Finite-size gap criteria for a 4-state chain with a matrix-product ground state

On an infinite chain with the states |0⟩, |1⟩, |2⟩, |3⟩, Ω has amplitudes ⋯A(s₁)A(s₂)⋯, where
A(0) = [[2,0], [0,2]]
A(1) = [[0,1], [−2,0]]
A(2) = [[1,0], [0,−2]]
A(3) = [[0,1], [1,0]]
In H = Σhᵢ, each h projects 2 adjacent sites on the kernel of their density matrix in Ω. Bound the bulk gap Δ.

All bounds are rounded outwards (lower ones down, upper ones up). The percentage width comes from the printed bounds, as does the percentage after “at least”, which is rounded down.

The entries of A(s₁)A(s₂) give the 2-site states that occur in Ω:
(1,1): 4|00⟩ + 2|02⟩ − 2|11⟩ + |13⟩ + 2|20⟩ + |22⟩ − 2|31⟩ + |33⟩
(1,2): 2|01⟩ + 2|03⟩ + 2|10⟩ − 2|12⟩ + |21⟩ + |23⟩ + 2|30⟩ − 2|32⟩
(2,1): −4|01⟩ + 2|03⟩ − 4|10⟩ − 2|12⟩ + 4|21⟩ − 2|23⟩ + 2|30⟩ + |32⟩
(2,2): 4|00⟩ − 4|02⟩ − 2|11⟩ − 2|13⟩ − 4|20⟩ + 4|22⟩ + |31⟩ + |33⟩
They span 4 of 16 dimensions. Products of length 1 span all 2×2 matrices and 2 sites have exactly 4 zero-energy states. So on any longer stretch those differ only by their end indices, and Ω is the infinite chain's only one. The range of h is the orthogonal complement, spanned by these orthogonal vectors (squared norms in brackets):
φ₁ = |02⟩ − |20⟩ (2); φ₂ = |11⟩ + |13⟩ + |22⟩ (3); φ₃ = |11⟩ − |13⟩ − |31⟩ + |33⟩ (4); φ₄ = |00⟩ + |11⟩ − |13⟩ − |31⟩ − 3|33⟩ (13); φ₅ = 8|00⟩ − |02⟩ + 6|11⟩ + 2|13⟩ − |20⟩ − 8|22⟩ + 6|31⟩ + 2|33⟩ (210); φ₆ = 4|00⟩ + 52|02⟩ + 17|11⟩ − 69|13⟩ + 52|20⟩ + 52|22⟩ + 87|31⟩ + |33⟩ (20748)
φ₇ = |01⟩ − |10⟩ (2); φ₈ = |03⟩ + |12⟩ (2); φ₉ = |21⟩ + |23⟩ − |30⟩ (3); φ₁₀ = |01⟩ + |10⟩ + |21⟩ − |23⟩ + 2|32⟩ (8); φ₁₁ = 3|03⟩ − 3|12⟩ − 2|21⟩ − 2|23⟩ − 4|30⟩ (42); φ₁₂ = 7|01⟩ − 16|03⟩ + 7|10⟩ + 16|12⟩ + 27|21⟩ − 43|23⟩ − 16|30⟩ − 42|32⟩ (5208)

H² is H plus anticommutators, and only those of overlapping terms can be negative. Projectors obey {h₁,h₂} ≥ −c(h₁ + h₂), where c² is the largest eigenvalue x < 1 of h₁h₂. Its distinct blocks with such an x above 0:
On the 32 states connected to |000⟩ h₁ and h₂ have ranks 24 and 24; x = 0.111
On the 32 states connected to |001⟩ h₁ and h₂ have ranks 24 and 24; x = 0.0945
So c ≤ 0.334: H² ≥ (1 − 2c)H gives Δ ≥ 0.332.

Finite-size criteria. Let εₘ be the least nonzero level of m consecutive terms. Here ε₄ ≥ 0.5118, so for weights wⱼ the translates of (Σwⱼhⱼ)² sum to at least ε₄(Σwⱼ)²H/4, by Cauchy–Schwarz. That sum counts the products of terms n apart with weight qₙ = Σwⱼwⱼ₊ₙ. Compared with q₁H², it lacks only products of commuting terms, which are ≥ 0, and h² = h bounds its excess.
Knabe's flat weights: w = (1, 1, 1, 1), q = (4, 3, 2, 1), so 3H² + H ≥ (4²/4)·0.5118H, and Δ ≥ 0.349.
Gosset and Mozgunov's j(m + 1 − j): w = (2, 3, 3, 2), q = (26, 21, 12, 4), so 21H² + 5H ≥ (10²/4)·0.5118H, and Δ ≥ 0.371.

The transfer map E(X) = ΣA(s)XA(s)ᵀ is [[5,2], [5,8]] on X₁₁,X₂₂ and [[2,−1], [−1,2]] on X₁₂,X₂₁. From (x − 1)(x − 3)²(x − 10) = 0 its top eigenvalue is λ = 10, with left eigenvector L = diag(1, 1) and right R = diag(2, 5). The next in modulus is 3, so the correlation length is 0.831.

Upper bound. Superpose, with phases zˣ = e^(ikx), the states in which site x has B in place of A, where B(0) = 2e₁₂ − 3e₂₁, B(1) = −e₁₁ − 2e₂₂, B(2) = 0, B(3) = 0 in matrix units eᵢⱼ. A term of H feels only the copies with B under it, and each φ contributes:
φ | N = ⟨φ|BA + zAB⟩ | tr(N†LNR)/‖φ‖²
φ₁ | (−4−2z)e₁₂ + (−3−6z)e₂₁ | 95 + 76 cos k
φ₂ | (−2−2z)e₁₂ + (2+2z)e₂₁ | 56/3 + (56/3) cos k
φ₃ | (6+3z)e₂₁ | 45/2 + 18 cos k
φ₄ | (4+4z)e₁₂ − 3ze₂₁ | 178/13 + (160/13) cos k
φ₅ | (28+6z)e₁₂ + (−25−48z)e₂₁ | 4979/105 + (216/7) cos k
φ₆ | (−140−88z)e₁₂ + (26+235z)e₂₁ | 11.98 + 7.116 cos k
φ₇ | (−2+z)e₁₁ + e₂₂ | 15/2 − 4 cos k
φ₈ | e₁₁ + e₂₂ | 7/2
φ₉ | 2ze₁₁ + 2ze₂₂ | 28/3
φ₁₀ | (−6−6z)e₁₁ + (−7−4z)e₂₂ | 469/8 + 53 cos k
φ₁₁ | (9+14z)e₁₁ + (−21−16z)e₂₂ | 577/6 + 92 cos k
φ₁₂ | (−90−14z)e₁₁ + (63+20z)e₂₂ | 5491/744 + (105/31) cos k
The sum 391.8 + 307.3 cos k, over λ²tr(LR) = 700, is the energy per site: 0.9987 at k = 0. Copies 0,1,2,3 sites apart overlap by 6/7, 173/350, 37/250, 0.0444, and the Fourier sum of all overlaps is the squared norm per site, 5002/2205. So Δ ≤ 0.441. The single mode Σₓe^(ikx)(Oₓ − ⟨O⟩)Ω with O = |0⟩⟨1| and k = 0 gives 0.679. Optimizing B on 1, 2, 3, 4 sites (12, 48, 192, 768 parameters, 4 s) gives Δ ≤ 0.43352, 0.43342, 0.43340, 0.43340 at k = 0.

The lower bounds from each length follow. A semidefinite program also finds a γ for which H² − γH splits into positive m-term pieces and positive distant products, so Δ ≥ γ.
m | largest matrix | εₘ ≥ | Knabe | Gosset–Mozgunov | unknowns in the program | γ | seconds
2 | 32 | 0.6661 | 0.3322 | 0.3322 | 42 | 0.416 | 0.04
3 | 128 | 0.5567 | 0.335 | 0.356 | 930 | 0.43283 | 1
4 | 512 | 0.5118 | 0.349 | 0.371 | – | not run | 0.5

So 0.43283 ≤ Δ ≤ 0.43340, a width of 0.13% of the upper bound. The level ε₄ exceeds Δ by at least 18%.

Multiplying A(3) by t and rebuilding h gives these brackets, from γ on 3 terms and B on 3 sites:
t | correlation length | Δ
1/3 | 1.17 | 0.194 to 0.220
1/2 | 1.11 | 0.238 to 0.257
1 | 0.831 | 0.432 to 0.434
2 | 0.848 | 0.431 to 0.432
3 | 1.44 | 0.193 to 0.196